The 4pπ level of SH¹⁶⁺ at R = 2.5 bohr

An electron in ℝ³ has H = −½Δ − 16/r_A − 1/r_B in atomic units, with A and B fixed 2.5 apart. In ξ = (r_A+r_B)/2.5 and η = (r_B−r_A)/2.5, 4pπ has axial angular momentum m = 1, 2 nodes in ξ and no node in η. We enclose the 4pπ eigenvalue E.

Bounds are rounded outwards (lower ones down, upper ones up). Gaps and percentages come from the printed numbers, unless stated otherwise.

At R = 0 the level is the 4p state of charge 17, at −289/32. At large R, 4pπ becomes A's n = 4 parabolic state with n₁ = 2, n₂ = 0, at −8. The multipole series −8 − 1/R + 3/(4R²) − 9/(32R³) estimates −8.2980, without proof.

With E = −(8/25)p², 2r_Ar_B(H−E) splits into
X = −∂(ξ²−1)∂ + 1/(ξ²−1) + p²(ξ²−1) − 42.5ξ on ξ > 1 and Y = −∂(1−η²)∂ + 1/(1−η²) + p²(1−η²) − 37.5η on |η| < 1.
Let α be X's third eigenvalue, and β Y's lowest. Both grow with p, and they cancel at the p of 4pπ. So any p and λ with α ≥ λ ≥ −β prove E ≥ −(8/25)p², and the reverse inequalities prove the reverse.

For a lower bound take p = 5.1 and λ = 12.25, and put ν = 42.5/2p = 25/6 and x = 10.2(ξ−1). Expand in Laguerre functions, f = √x e^(−x/2) Σ cₖLₖ⁽¹⁾(x), whose squared norms go as the binomials C(k+1,1). X is the diagonal 20.4(k+1) − ν(ν−1) − 42.5, plus D†D with D = x d/dx + x/2 − 19/6, minus 5.1/(x+20.4). D†D is a sum of squares that link neighbouring k. The last term is −1/4 plus more squares, since f²x/(x+20.4) is the minimum of (f−d)² + xd²/20.4 over a second series d with coefficients dₖ. Dropping the squares that reach k ≥ 4 can only lower X − 12.25. It leaves a diagonal tail ≥ 33.8 and this form, exact in the proof and rounded here:
−47.79c₀² − 54.79c₁² − 20.98c₂² + 53.62c₃² + (2.667c₀ + 2c₁)² + 2(1.667c₁ + 3c₂)² + 3(0.6667c₂ + 4c₃)² + 0.25(c₀ − d₀)² + 0.5(c₁ − d₁)² + 0.75(c₂ − d₂)² + (c₃ − d₃)² + 0.02451(d₀ − d₁)² + 0.07353(d₁ − d₂)² + 0.1471(d₂ − d₃)².
Gaussian elimination, here and below on the exact form, gives the pivots 0.275 (d₀), −40.7 (c₀), 0.596 (d₁), −44.5 (c₁), 0.962 (d₂), 0.742 (c₂), 1.11 (d₃), 16.4 (c₃). Each negative one counts an eigenvalue under λ, and with 2 negative pivots, α ≥ 12.25.

On series Σ (2l+1)uₗPₗ⁽¹⁾(η) of associated Legendre functions, Y + 12.25 has the form Σ C(l+1,2)[(2l+1)(l²+l−25.25)uₗ² + 37.5(l+2)(uₗ−uₗ₊₁)² + 26.01(l+2)(l+3)(uₗ−uₗ₊₂)²/(2l+3)]. Dropping the squares that reach l ≥ 9 leaves a tail ≥ 64.75 and this symmetric 8×8 band matrix:
l | diagonal | to l+1 | to l+2 | pivot
1 | 105.2 | −112.5 | −62.42 | 105
2 | 496.7 | −450 | −222.9 | 376
3 | 1601 | −1125 | −520.2 | 854
4 | 4119 | −2250 | −993.1 | 1590
5 | 9172 | −3938 | −1681 | 2727
6 | 18425 | −6300 | −2622 | 5093
7 | 30346 | −9450 | – | 9956
8 | 40683 | – | – | 18037
With no negative pivot, β ≥ −12.25 and E ≥ −(8/25)(5.1)² ≥ −8.324.

For an upper bound keep every square, but set the coefficients with k ≥ 4 or l ≥ 9 to zero, which can only raise α and β. At p = 5.08, λ = 12 and ν = 2125/508, X − 12 gives
−47.75c₀² − 54.85c₁² − 21.32c₂² + 52.86c₃² + (2.683c₀ + 2c₁)² + 2(1.683c₁ + 3c₂)² + 3(0.6831c₂ + 4c₃)² + 4(−0.3169c₃)² + 0.25(c₀ − d₀)² + 0.5(c₁ − d₁)² + 0.75(c₂ − d₂)² + (c₃ − d₃)² + 0.02461(d₀ − d₁)² + 0.07382(d₁ − d₂)² + 0.1476(d₂ − d₃)² + 0.2461d₃²,
with pivots 0.275 (d₀), −40.5 (c₀), 0.596 (d₁), −44.4 (c₁), 0.962 (d₂), 0.525 (c₂), 1.34 (d₃), −26.3 (c₃), so α < 12. Y + 12 gives Σ C(l+1,2)[(2l+1)(l²+l−25.5)uₗ² + 37.5(l+2)(uₗ−uₗ₊₁)² + 25.8064(l+2)(l+3)(uₗ−uₗ₊₂)²/(2l+3)], which is about −161 at (u₁, u₂, u₃, u₄, u₅, u₆, u₇, u₈) = (32, 23, 14, 7, 3, 1, 0, 0). So β < −12 and E < −8.258.

Keeping N Laguerre and L Legendre terms, and tuning p, gives these bounds on E. The spreads are the distances between the two bounds on α, and on β, at the true p.
N | L | α spread | β spread | lower | upper | gap/(−E) | time
0 | 0 | – | – | −15.9 | none | – | 7 ms
4 | 2 | 0.0009 | 37 | −13.1 | −6.1 | 84% | 9 ms
4 | 4 | 0.0009 | 13 | −10.6 | −7.8 | 34% | 8 ms
4 | 6 | 0.0009 | 2 | −8.58 | −8.26 | 3.9% | 8 ms
4 | 8 | 0.0009 | 0.05 | −8.3080 | −8.3000 | 0.096% | 7 ms
4 | 10 | 0.0009 | 0.0005 | −8.30105 | −8.30080 | 0.0030% | 8 ms
5 | 12 | 1×10⁻⁵ | 3×10⁻⁶ | −8.3008669 | −8.3008645 | 2.9×10⁻⁵% | 10 ms
6 | 14 | 2×10⁻⁷ | 7×10⁻⁹ | −8.300865213 | −8.300865173 | 4.8×10⁻⁷% | 10 ms
The first row, with no squares, solves 12p + 21.25/p − 451.5625/p² = 78.25. With long cuts but one whole group of squares omitted, the bound is −10.2 without p²(1−η²) (23% too low), −9.53 without 37.5(1−η) (15% too low), −9.46 without D†D (14% too low) and −8.3091 without the differences of the dₖ (0.099% too low). The estimate −8.2980 was 0.035% too high.

Uncertified, the eigenfunctions of X and Y for 4pπ have ⟨ξ⟩ = 1.558, ⟨ξ²⟩ = 2.624, ⟨η⟩ = 0.839 and ⟨η²⟩ = 0.716. So ⟨1/r_A⟩ = (4/5)(1.558 + 0.839)/(2.624 − 0.716) = 1.01, ⟨1/r_B⟩ = (4/5)(1.558 − 0.839)/(2.624 − 0.716) = 0.301. Their unrounded values give ⟨−½Δ⟩ = 8.08 and, by the virial theorem, dE/dR = 0.089.

Going through the united atom's n = 4 shell, cuts that reach a gap of 0.01% before rounding give:
level | ξ, η nodes | p | N | L | E
4sσ | 3, 0 | 5.1 | 5 | 10 | [−8.2758, −8.2755]
4pσ | 2, 1 | 5.1 | 4 | 11 | [−8.3333, −8.3325]
4pπ | 2, 0 | 5.1 | 4 | 10 | [−8.3011, −8.3008]
4dσ | 1, 2 | 5.1 | 4 | 13 | [−8.4345, −8.4343]
4dπ | 1, 1 | 5.1 | 4 | 11 | [−8.3749, −8.3745]
4dδ | 1, 0 | 5.1 | 3 | 9 | [−8.3334, −8.3326]
4fσ | 0, 3 | 5.2 | 3 | 14 | [−8.7301, −8.7298]
4fπ | 0, 2 | 5.2 | 3 | 12 | [−8.5257, −8.5252]
4fδ | 0, 1 | 5.1 | 3 | 11 | [−8.4314, −8.4312]
4fφ | 0, 0 | 5.1 | 3 | 9 | [−8.3737, −8.3734]
This proves 4fσ < 4fπ < 4dσ < 4fδ < 4dπ < 4fφ < (4dδ, 4pσ, overlapping) < 4pπ < 4sσ.